Effective mass along ∇y from the ground state's density, in a body-centred orthorhombic lattice with space group Ibam

In the infinite continuum, H = −∇² + (∇²√ρ)/√ρ has ground state √ρ, where

ρ = 1 − 0.4 C₁ − 0.8 C₂
C₁ = cos x cos y
C₂ = sin 2x sin y cos z

The coordinates are the phases of the reciprocal basis vectors, in which ∇² = ∂x² + 1.5∂y² + 2∂z². For small k along ∇y the lowest band is φ|k|². Bound φ = m/m*, which is also a mean-field condensate's superfluid fraction at this density.

Bounds are rounded outwards (lower ones down, upper ones up). Percentages come from the printed numbers.

For periodic u, the state √ρ exp(iκ(y + u)) has energy κ²J, where J = ⟨ρ|∇(y + u)|²⟩ is a mean over the cell. The best u is exact to order κ², so φ = min J/1.5. Subdividing the cell proves 0.14 ≤ ρ ≤ 1.86, so φ ≥ 0.14. By Cauchy–Schwarz, any conserved current also gives a lower bound. A uniform one gives φ ≥ 1/⟨1/ρ⟩ ≥ 0.84, and straight streamlines (Leggett) the mean of each line's harmonic mean, φ ≥ 0.86. At fixed y, ρ averages to 1, so no u(y) improves on φ ≤ 1.

Any u has a residual r = ∇·ρ∇(y + u), and correcting it would lower J by exactly ⟨r (−∇·ρ∇)⁻¹ r⟩. Replacing ρ there by its extremes puts the minimum between J − R/0.14 and J − R/1.86, where R = ⟨r (−∇²)⁻¹ r⟩. These eleven waves are needed, with −∇²f = tf:

wave | t | mean square
f₁ = cos x sin y | 2.5 | 1/4
f₂ = sin 2x cos y cos z | 7.5 | 1/8
f₃ = sin x cos z | 3 | 1/4
f₄ = sin 2y | 6 | 1/2
f₅ = sin x cos 2y cos z | 9 | 1/8
f₆ = cos 2x sin 2y | 10 | 1/4
f₇ = sin 3x cos z | 11 | 1/4
f₈ = sin 2y cos 2z | 14 | 1/4
f₉ = sin 3x cos 2y cos z | 17 | 1/8
f₁₀ = cos 4x sin 2y | 22 | 1/4
f₁₁ = cos 4x sin 2y cos 2z | 30 | 1/8

∇y·∇C₁ = −1.5 f₁ and ∇y·∇C₂ = 1.5 f₂. So u = 0 has r = 0.6 f₁ − 1.2 f₂ and R = 0.6²×(1/4)/2.5 + 1.2²×(1/8)/7.5 ≈ 0.06000, giving 0.714 ≤ φ ≤ 0.979, which gains nothing from below. Next vary u in f₁ and f₂.

−∇·(C₁∇f₁) = (3/4) f₄ + (5/4) f₆
−∇·(C₂∇f₁) = −(1/4) f₃ − (1/2) f₅ + (3/4) f₇ − (3/2) f₉
−∇·(C₁∇f₂) = f₃ + (7/4) f₅ + 2 f₇ + (11/4) f₉
−∇·(C₂∇f₂) = (3/8) f₄ + (7/8) f₈ − (11/8) f₁₀ − (15/8) f₁₁

With coefficients c₁ and c₂, J = 1.5 − 0.3 c₁ + 0.3 c₂ + 0.625 c₁² + 0.9375 c₂². Near its minimum, u = 0.24 f₁ − 0.16 f₂ has J ≈ 1.4400 and
r = −0.112 f₃ + 0.024 f₄ − 0.208 f₅ + 0.12 f₆ + 0.016 f₇ − 0.112 f₈ − 0.464 f₉ + 0.176 f₁₀ + 0.24 f₁₁.
Then R ≈ 0.004459 (its largest parts being 36% from f₉, 23% from f₃ and 13% from f₅), so 0.938 ≤ φ ≤ 0.959. The best u has the symmetry of ∇y·∇ρ, and all such waves up to a cutoff give:

symmetrized waves in u | J/1.5 ≤ | φ ≥ | φ ≤ | width/(1 − φ) | time
4 with t ≤ 7.5 | 0.960 | 0.942 | 0.958 | 37% | 1 ms
9 with t ≤ 11 | 0.959 | 0.945 | 0.958 | 30% | 5 ms
20 with t ≤ 22.5 | 0.9569 | 0.9544 | 0.9567 | 5.3% | 1 ms
44 with t ≤ 39.5 | 0.95649 | 0.95595 | 0.95645 | 1.1% | 1 ms
98 with t ≤ 70 | 0.956400 | 0.956308 | 0.956393 | 0.19% | 6 ms
216 with t ≤ 121 | 0.9563814 | 0.9563719 | 0.9563807 | 0.020% | 9 ms
477 with t ≤ 203.5 | 0.95637927 | 0.95637849 | 0.95637922 | 0.0017% | 30 ms

So 1.04561033 ≤ m*/m ≤ 1.04561114. Second order in ρ − 1 gives 1 − 0.06000/1.5, which is provably too high, by about 8.3% of 1 − φ. Along ∇x, φ lies in [0.9356, 0.9357], so that direction is heavier. Along ∇z, φ lies in [0.9769, 0.9770], so that direction is lighter.

Changing the modulation gives:

ρ | second order | certified φ
1 − 0.2 C₁ − 0.4 C₂ | 0.9900 | [0.9898, 0.9899]
1 − 0.8 C₂ | 0.9840 | [0.9831, 0.9832]
1 − 0.4 C₁ | 0.9760 | [0.9754, 0.9755]